Which of P, Q, G, T1 and T2 are needed: 7 electrons in 6 orbitals of the ketenyl radical with its C2–C1–H angle at 180°

The ketenyl radical (C₂HO, SMILES [CH]=C=O, with its heavy atoms numbered from the left), with its C2–C1–H angle set to 180°. It lies in the xy plane. Bond lengths in Å: C1–C2 1.25; C2–O 1.18. We keep 7 electrons in 6 localized ROHF/cc-pVDZ orbitals of the doublet, and freeze the other 14. Filled in the mean field: 1 = πz(C2–O), 2 = p(O), 3 = π(C1–C2). Half filled: 4 = pz(C1) + pz(C2) − pz(O). Empty: 5 = π*(C1–C2–O), 6 = πz*(C1–C2–O).

H = Σ h_pq E_pq + ½ Σ (pq|rs)(E_pq E_rs − δ_qr E_ps), where E_pq = a_p†a_q + b_p†b_q, and a and b annihilate up and down electrons. Our bounds are for this finite model, defined by these rounded integrals, with h_pq = h_qp, (pq|rs) = (qp|rs) = (rs|pq) and all others zero. Repulsion integrals under 6 were replaced by their mean field. All energies are in millihartree.
h11 = −3224, h22 = −3246, h33 = −2515, h44 = −2489, h55 = −2449, h66 = −2498, h14 = 154, h16 = −79, h23 = −151, h25 = −156, h35 = 259, h46 = 304
(11|11) = 587, (11|22) = 576, (11|33) = 306, (11|44) = 338, (11|55) = 415, (11|66) = 461, (22|22) = 702, (22|33) = 279, (22|44) = 309, (22|55) = 416, (22|66) = 420, (33|33) = 492, (33|44) = 429, (33|55) = 453, (33|66) = 412, (44|44) = 460, (44|55) = 405, (44|66) = 422, (55|55) = 507, (55|66) = 468, (66|66) = 507
(12|12) = 26, (14|14) = 72, (15|15) = 9, (16|16) = 102, (23|23) = 12, (24|24) = 6, (25|25) = 82, (26|26) = 9, (34|34) = 19, (35|35) = 115, (36|36) = 11, (45|45) = 10, (46|46) = 105, (56|56) = 19
(11|14) = −92, (11|16) = 49, (11|23) = 20, (11|25) = 71, (11|35) = −83, (11|46) = −117, (22|14) = −116, (22|16) = 85, (22|23) = 13, (22|25) = 130, (22|35) = −83, (22|46) = −117, (33|14) = 61, (33|16) = −48, (33|25) = −62, (33|35) = 29, (33|46) = 46, (44|14) = 43, (44|16) = −12, (44|23) = −7, (44|25) = −25, (44|35) = 37, (44|46) = 56, (55|14) = 20, (55|16) = −42, (55|23) = 20, (55|25) = −32, (55|35) = −46, (55|46) = −21, (66|14) = 12, (66|16) = −42, (66|23) = 18, (66|25) = −14, (66|35) = −48, (66|46) = −39
(12|24) = −11, (12|26) = 10, (12|45) = −6, (12|56) = 11, (13|34) = 7, (13|56) = 8, (14|16) = −68, (14|25) = −60, (14|35) = 18, (14|46) = 48, (15|26) = 8, (15|36) = 6, (16|23) = −17, (16|25) = 67, (16|35) = 30, (23|25) = −10, (23|35) = −33, (23|46) = −20, (24|26) = −6, (25|46) = −35, (34|45) = 7, (34|56) = 12, (35|46) = 82, (36|45) = 9

We want the energy E of the lowest doublet to within 15. In which order should the standard conditions be added, and which make others redundant? The variational 2-RDM (two-electron reduced density matrix) lower bound, or bootstrap, is a semidefinite program. Its unknowns are the one- and two-body moments (expectation values), and it minimizes ⟨H⟩ under conditions that the true state meets. The moments that it finds, the minimizer, need not be those of any state. They can be taken real, and averaged over spin rotations and the changes of orbitals' signs that leave H unchanged. For an open shell, averaging over rotations makes the program smaller but the bound weaker. They obey the sum rules ⟨N⟩ = 7, ⟨E_pq N⟩ = 7⟨E_pq⟩ and ⟨S²⟩ = ¾. The usual conditions are ⟨O†O⟩ ≥ 0 for every O that removes two electrons (the P condition), adds two (Q) or moves one (G), and each splits into a singlet and a triplet block by the spin of O. We start with P alone. We leave aside doublet T2, which is by far the largest block. At each step we try several further conditions, and keep the cheapest that meets the target, or else the cheapest that gains at least half as much as the best.

For orbital 1, say, α1 = a1†a1, β1 = b1†b1, α1′ = 1 − α1, n1 = E11, m1 = 2 − n1, q1 = n1 − 1, S1 is its spin, and z1, s1 and d1 project on zero, single and double occupation. A configuration lists the number of electrons in each orbital. The upper bound comes from a trial state, here the lowest doublet eigenvector, at −12126.557. Its main configurations, with their weights rounded down, are 222100 91.4%, 122200 1.5%, 220120 1.1%, 122101 0.91%, 221011 0.90%, 112210 0.81%. Numbers are computed in floating point unless they are called proved. Proved bounds are rounded outwards. Unproved energies and gains can be off by 1 in their last digit, as we round them so that they add up. Working uses the printed numbers, an expectation value given without working uses the unrounded moments, and a 0 may be a small number rounded.

Step 1. P alone gives −15086.033, which leaves a gap of 2959.476. We show a few of the moments, rounded, in units of 10⁻³. We mostly pick ones that differ a lot from the trial state's, or that a test below depends on.
moment | meaning | trial state | minimizer
q4 | excess electrons in orbital 4 | 20 | 1639
s4 | orbital 4 singly occupied | 956 | 2639
z2 | p(O) empty | 3 | −1983
m2q4 | holes in p(O) times excess electrons in orbital 4 | 7 | −8770
S2·S4 | spin correlation of p(O) and orbital 4 | 0 | −1396
E41 | an electron from πz(C2–O) to orbital 4 | 125 | 925
E64 | an electron from orbital 4 to πz*(C1–C2–O) | −39 | 619
Against the trial state, the minimizer changes the terms of H that move no electrons by −982.86. Among the others, it saves most on moving an electron from πz(C2–O) to orbital 4 (−971.73), then an electron from orbital 4 to πz*(C1–C2–O) (−473.94), then two electrons from p(O) and orbital 4 to πz(C2–O) and π*(C1–C2–O) (−299.61).

To find the numbered tests, we scan thousands of simple inequalities at the minimizer, and pick a few that it breaks, favouring short ones with a large estimated gain.

(1) An odd number of electrons in πz(C2–O) and π(C1–C2) leaves a net spin. With Y = m1 + 2 m2 − m3 + 2 q4 − 1 and T = S1 + S3, Y + 2Tz is odd, so its square is at least 1, and averaging over rotations gives 3Y² + 4T² ≥ 3.
⟨Y²⟩ = ⟨5 − m1 + 3 m3 − 4 q4 + 2 z1 + 8 z2 + 2 z3 − 4 s4 + 4 m1m2 − 2 m1m3 + 4 m1q4 − 4 m2m3 + 8 m2q4 − 4 m3q4⟩ = 5000 − 1334 + 3(1680) − 4(1639) + 2(334) + 8(−1983) + 2(680) − 4(2639) + 4(−1327) − 2(3620) + 4(3945) − 4(−2605) + 8(−8770) − 4(3483) = −92682
⟨T²⟩ = ⟨¾ s1 + ¾ s3 + 2 S1·S3⟩ = ¾(666) + ¾(320) + 2(−457) = −174.5
⟨3Y² + 4T² − 3⟩ = 3(−92682) + 4(−174.5) − 3000 = −281744, which is impossible. The trial state gives 1707.

(2) This tests the spins and occupations of p(O) and orbital 4 with the G operators u = α2′, v = β2 and w = α4′.
⟨u†u⟩ = ⟨α2′⟩ = ⟨½ m2⟩ = ½(−983) = −491.5, which is already impossible
⟨v†v⟩ = ⟨β2⟩ = ⟨1 − ½ m2⟩ = 1000 − ½(−983) = 1491.5
⟨w†w⟩ = ⟨α4′⟩ = ⟨½ − ½ q4⟩ = 500 − ½(1639) = −319.5, which is already impossible
⟨u†v⟩ = ⟨α2′ − α2′β2′⟩ = ⟨½ m2 − z2⟩ = ½(−983) − (−1983) = 1491.5
⟨u†w⟩ = ⟨α2′ − α2′α4⟩ = ⟨¼ m2 − ¼ m2q4 + ⅓ S2·S4⟩ = ¼(−983) − ¼(−8770) + ⅓(−1396) ≈ 1481
⟨v†w⟩ = ⟨1 − β2′ − α4 + β2′α4⟩ = ⟨½ − ¼ m2 − ½ q4 + ¼ m2q4 + ⅓ S2·S4⟩ = 500 − ¼(−983) − ½(1639) + ¼(−8770) + ⅓(−1396) ≈ −2732
For O = u − v − w, ⟨O†O⟩ = −491.5 + 1491.5 + (−319.5) − 2(1491.5) − 2(1481) + 2(−2732) = −10728.5, which is impossible. The trial state gives 2435.

Erdahl's T1 condition is ⟨O†O + OO†⟩ ≥ 0 for any sum O of products of three annihilators. The three-body terms cancel. T2 is like T1, but for products of a creator followed by two annihilators. Doublet or quartet limits O to that spin.
A condition's cost is its number of Lagrange multipliers: one for an equation or inequality, and r(r + 1)/2 for each spin block with r rows, which makes 2034 for P, Q and G. Its least eigenvalue is that of its matrix at the current minimizer, in the moments' units, with a row for each distinct product of operators. Its gain is the rise in the bound when we add it and solve again.
condition | cost | least eigenvalue | gain
singlet Q | 231 | −2171 | 1692.684
triplet Q | 120 | −749 | 1411.879
singlet G | 666 | −7926 | 2851.504
triplet G | 666 | −3730 | 1752.168
doublet T1 | 2485 | −2335 | 2463.372
quartet T1 | 210 | −752 | 1223.173
quartet T2 | 4095 | −3732 | 2476.760
We keep singlet Q, and the gap falls to 1266.792.

Step 2.
moment | meaning | trial state | minimizer
S1·S4 | spin correlation of πz(C2–O) and orbital 4 | −2 | −594
S2·S4 | spin correlation of p(O) and orbital 4 | 0 | 709
E41 | an electron from πz(C2–O) to orbital 4 | 125 | 69
E41m2 | an electron from πz(C2–O) to orbital 4, times holes in p(O) | −3 | −1851
E42E21 | electrons from p(O) to orbital 4 and from πz(C2–O) to p(O) | −1 | −1844

(3) This tests the amplitude for moving an electron from πz(C2–O) to orbital 4 with the Q operators u = b1†b2†, v = b2†b4† and w = b2†b6†.
⟨u†u⟩ = ⟨β1′β2′⟩ = ⟨¼ m1m2 + ⅓ S1·S2⟩ = ¼(−920) + ⅓(−293) ≈ −328, which is already impossible
⟨v†v⟩ = ⟨β2′β4′⟩ = ⟨¼ m2 − ¼ m2q4 + ⅓ S2·S4⟩ = ¼(281) − ¼(−2561) + ⅓(709) ≈ 947
⟨w†w⟩ = ⟨β2′β6′⟩ = ⟨½ m2 − ¼ m2n6 + ⅓ S2·S6⟩ = ½(281) − ¼(7) + ⅓(79) ≈ 165
⟨u†v⟩ = ⟨b4†b1β2′⟩ = ⟨⅙ E41m2 + ⅙ E42E21⟩ = ⅙(−1851) + ⅙(−1844) ≈ −616
⟨u†w⟩ = ⟨b6†b1β2′⟩ = ⟨⅙ E61m2 + ⅙ E62E21⟩ = ⅙(825) + ⅙(775) ≈ 267
⟨v†w⟩ = ⟨−b6†b4β2′⟩ = ⟨−⅙ E64m2 − ⅙ E62E24⟩ = −⅙(−808) − ⅙(−795) ≈ 267
For O = 2u + v − w, ⟨O†O⟩ = 4(−328) + 947 + 165 + 4(−616) − 4(267) − 2(267) = −4266, which is impossible. The trial state gives 14.

(4) The spin of πz(C2–O) can't pair fully with p(O) and orbital 4 at once. They have spin j ≤ 1, and its product with a spin ½ is at least −(j + 1)/2. So S1·(S2 + S4) ≥ −s1.
⟨s1 + S1·S2 + S1·S4⟩ = −513 + (−293) + (−594) = −1400, which is impossible. The trial state gives 41.

condition | cost | least eigenvalue | gain
triplet Q | 120 | −820 | 975.353
singlet G | 666 | −1893 | 1222.383
triplet G | 666 | −760 | 437.178
doublet T1 | 2485 | −832 | 1000.579
quartet T1 | 210 | −836 | 671.909
quartet T2 | 4095 | −1171 | 1040.717
We keep triplet Q, and the gap falls to 291.439.

Step 3.
moment | meaning | trial state | minimizer
q4 | excess electrons in orbital 4 | 20 | 483
s4 | orbital 4 singly occupied | 956 | 410
n5n6 | electrons in π*(C1–C2–O) times electrons in πz*(C1–C2–O) | 24 | 621
S5·S6 | spin correlation of π*(C1–C2–O) and πz*(C1–C2–O) | −3 | 37
E53E64 | electrons from π(C1–C2) to π*(C1–C2–O) and from orbital 4 to πz*(C1–C2–O) | −136 | −970

(5) This tests a diagonal element of G on π*(C1–C2–O) and πz*(C1–C2–O), with u = a5†a6.
⟨u†u⟩ = ⟨α5′α6⟩ = ⟨½ n6 − ¼ n5n6 − ⅓ S5·S6⟩ = ½(213) − ¼(621) − ⅓(37) ≈ −61, which is impossible. The trial state gives 19.7.

(6) This tests the amplitude for moving a pair from orbital 4 to πz*(C1–C2–O) with the T2 operators u = b6†a4b5 and v = b4†b5a6, writing (u,v) for ⟨u†v + vu†⟩.
(u,u) = ⟨α4β5β6′ + α4′β5′β6⟩ = ⟨¼ n5 + ¼ n6 + ¼ q4n5 − ¼ q4n6 − ¼ n5n6 − ⅓ S4·S5 + ⅓ S4·S6 − ⅓ S5·S6⟩ = ¼(225) + ¼(213) + ¼(−112) − ¼(−151) − ¼(621) − ⅓(5) + ⅓(−40) − ⅓(37) ≈ −63, which is already impossible
(v,v) = ⟨β4′β5α6 + β4β5′α6′⟩ = ⟨½ + ½ q4 − ¼ n5 − ¼ n6 − ¼ q4n5 − ¼ q4n6 + ¼ n5n6 − ⅓ S4·S5 + ⅓ S4·S6 − ⅓ S5·S6⟩ = 500 + ½(483) − ¼(225) − ¼(213) − ¼(−112) − ¼(−151) + ¼(621) − ⅓(5) + ⅓(−40) − ⅓(37) ≈ 826
(u,v) = ⟨a6†b6†b4a4⟩ = ⟨½ E64²⟩ = ½(−421) = −210.5
For O = 5u + v, (O,O) = 25(−63) + 826 + 10(−210.5) = −2854, which is impossible. The trial state gives 1055.

condition | cost | least eigenvalue | gain
singlet G | 666 | −503 | 259.521
triplet G | 666 | −58 | 23.768
doublet T1 | 2485 | −254 | 217.760
quartet T1 | 210 | −71 | 55.673
quartet T2 | 4095 | −229 | 162.868
We keep singlet G, and the gap falls to 31.918.

Step 4.
moment | meaning | trial state | minimizer
q4 | excess electrons in orbital 4 | 20 | 466
s4 | orbital 4 singly occupied | 956 | 514
n5n6 | electrons in π*(C1–C2–O) times electrons in πz*(C1–C2–O) | 24 | 93
q4n6 | excess electrons in orbital 4 times electrons in πz*(C1–C2–O) | −7 | −41
E32 | an electron from p(O) to π(C1–C2) | 10 | 189
Against the trial state, the minimizer changes the terms of H that move no electrons by +78.68. Among the others, it saves most on moving an electron from p(O) to π(C1–C2) (−40.85), then a pair from orbital 4 to πz*(C1–C2–O) (−18.94), then an electron from orbital 4 to πz*(C1–C2–O) (−17.70).

(7) This tests the spins and occupations of orbital 4, π*(C1–C2–O) and πz*(C1–C2–O) with the T2 operators u = a5†a4a6 and v = b5†b4a6.
(u,u) = ⟨α4α5′α6 + α4′α5α6′⟩ = ⟨¼ n5 + ¼ n6 − ¼ q4n5 + ¼ q4n6 − ¼ n5n6 − ⅓ S4·S5 + ⅓ S4·S6 − ⅓ S5·S6⟩ = ¼(71) + ¼(76) − ¼(17) + ¼(−41) − ¼(93) − ⅓(9) + ⅓(−22) − ⅓(−4) = −10, which is already impossible
(v,v) = ⟨β4β5′α6 + β4′β5α6′⟩ = ⟨¼ n5 + ¼ n6 − ¼ q4n5 + ¼ q4n6 − ¼ n5n6 − ⅓ S4·S5 − ⅓ S4·S6 + ⅓ S5·S6⟩ = ¼(71) + ¼(76) − ¼(17) + ¼(−41) − ¼(93) − ⅓(9) − ⅓(−22) + ⅓(−4) = 2
(u,v) = ⟨a4†b5†b4a5⟩ = ⟨−⅔ S4·S5⟩ = −⅔(9) = −6
For O = 3u + v, (O,O) = 9(−10) + 2 + 6(−6) = −124, which is impossible. The trial state gives 204.

(8) An odd number of electrons in πz(C2–O), orbital 4 and πz*(C1–C2–O) leaves a net spin. With Y = m1 − q4 − n6 and T = S1 + S4 + S6, Y + 2Tz is odd, so 3Y² + 4T² ≥ 3.
⟨Y²⟩ = ⟨1 + m1 + n6 + 2 z1 − s4 + 2 d6 − 2 m1q4 − 2 m1n6 + 2 q4n6⟩ = 1000 + 62 + 76 + 2(18) − 514 + 2(31) − 2(27) − 2(89) + 2(−41) = 408
⟨T²⟩ = ⟨¾ s1 + ¾ s4 + ¾ s6 + 2 S1·S4 + 2 S1·S6 + 2 S4·S6⟩ = ¾(25) + ¾(514) + ¾(13) + 2(2) + 2(−11) + 2(−22) = 352
⟨3Y² + 4T² − 3⟩ = 3(408) + 4(352) − 3000 = −368, which is impossible. The trial state gives 7.4.

condition | cost | least eigenvalue | gain
triplet G | 666 | −10 | 1.519
doublet T1 | 2485 | −21 | 13.846
quartet T1 | 210 | −16 | 11.587
quartet T2 | 4095 | −19 | 11.234
We keep quartet T1, and the gap falls to 20.331.

Step 5.
moment | meaning | trial state | minimizer
d6 | πz*(C1–C2–O) doubly occupied | 7 | 28
q4 | excess electrons in orbital 4 | 20 | 453
s4 | orbital 4 singly occupied | 956 | 529
m2q4 | holes in p(O) times excess electrons in orbital 4 | 7 | 121
E32 | an electron from p(O) to π(C1–C2) | 10 | 188

(9) This tests the amplitude for moving two electrons from π(C1–C2) and πz*(C1–C2–O) to orbital 4 and π*(C1–C2–O) with the T1 operators u = b1a3a5, v = a2a3b6 and w = a2b4a5.
(u,u) = ⟨β1α3α5 + β1′α3′α5′⟩ = ⟨½ n5 + ¼ m1m3 − ¼ m1n5 − ¼ m3n5 − ⅓ S1·S3 − ⅓ S1·S5 + ⅓ S3·S5⟩ = ½(71) + ¼(33) − ¼(47) − ¼(92) − ⅓(2) − ⅓(7) + ⅓(−9) = 3
(v,v) = ⟨α2α3β6 + α2′α3′β6′⟩ = ⟨½ n6 + ¼ m2m3 − ¼ m2n6 − ¼ m3n6 + ⅓ S2·S3 − ⅓ S2·S6 − ⅓ S3·S6⟩ = ½(73) + ¼(48) − ¼(53) − ¼(51) + ⅓(5) − ⅓(7) − ⅓(8) ≈ 19.2
(w,w) = ⟨α2β4α5 + α2′β4′α5′⟩ = ⟨¼ m2 + ¼ n5 − ¼ m2q4 − ¼ m2n5 + ¼ q4n5 − ⅓ S2·S4 + ⅓ S2·S5 − ⅓ S4·S5⟩ = ¼(157) + ¼(71) − ¼(121) − ¼(70) + ¼(20) − ⅓(5) + ⅓(−17) − ⅓(3) ≈ 5.9
(u,v) = ⟨−a2†b6†b1a5⟩ = ⟨−⅙ E21E65 − ⅓ E61E25⟩ = −⅙(−26) − ⅓(39) ≈ −8.7
(u,w) = ⟨−a2†b4†b1a3⟩ = ⟨−⅙ E21E43 − ⅓ E41E23⟩ = −⅙(4) − ⅓(2) ≈ −1.3
(v,w) = ⟨−a5†b4†b6a3⟩ = ⟨−⅙ E43E56 − ⅓ E53E46⟩ = −⅙(−21) − ⅓(48) = −12.5
For O = u + v + w, (O,O) = 3 + 19.2 + 5.9 + 2(−8.7) + 2(−1.3) + 2(−12.5) = −16.9, which is impossible. The trial state gives 9.5.

(10) An odd number of electrons in orbital 4 leaves a net spin. With Y = q4 and T = S4 + 2 S6, Y + 2Tz is odd, so 3Y² + 4T² ≥ 3.
⟨Y²⟩ = ⟨1 − s4⟩ = 1000 − 529 = 471
⟨T²⟩ = ⟨¾ s4 + 3 s6 + 4 S4·S6⟩ = ¾(529) + 3(16) + 4(−20) ≈ 365
⟨3Y² + 4T² − 3⟩ = 3(471) + 4(365) − 3000 = −127, which is impossible. The trial state gives 298.

condition | cost | least eigenvalue | gain
triplet G | 666 | −14 | 0.863
doublet T1 | 2485 | −16 | 5.243
quartet T2 | 4095 | −16 | 4.396
We keep doublet T1, and the gap falls to 15.088.

We stop here, at our limit of five steps.

The bound falls short of the target.

T2′ extends T2 by letting each of its two squares add its own single annihilators, on any of the same orbitals, to O.
We are left with singlet P, triplet P, singlet Q, triplet Q, singlet G, quartet T1 and doublet T1, which cost 4063 and leave 15.088. For comparison, P, Q and G leave 30.399, and all nine blocks leave 14.150. Adding all of T2′ to those, at a cost of 30201, would leave 1.917.

For the member of the multiplet with Sz = S, which S₊ annihilates, instead of the average over rotations, P, Q and G alone would cost 5772 and leave an energy gap of 14.075.

For the conditions that we kept, the Lagrange multipliers write H as a constant plus terms with nonnegative expectation values (a sum-of-squares certificate, too long to print). Rounding them and the trial state, checking in exact arithmetic and rounding the result outwards proves −12141.646 ≤ E ≤ −12126.557.
Evaluating the certificate in the trial state shows where the remaining gap is, rounded so as to add up: 0.907 in singlet P, 1.894 in singlet Q, 0.048 in triplet Q, 7.520 in singlet G, 1.059 in quartet T1 and 3.660 in doublet T1. The other condition has under 0.001.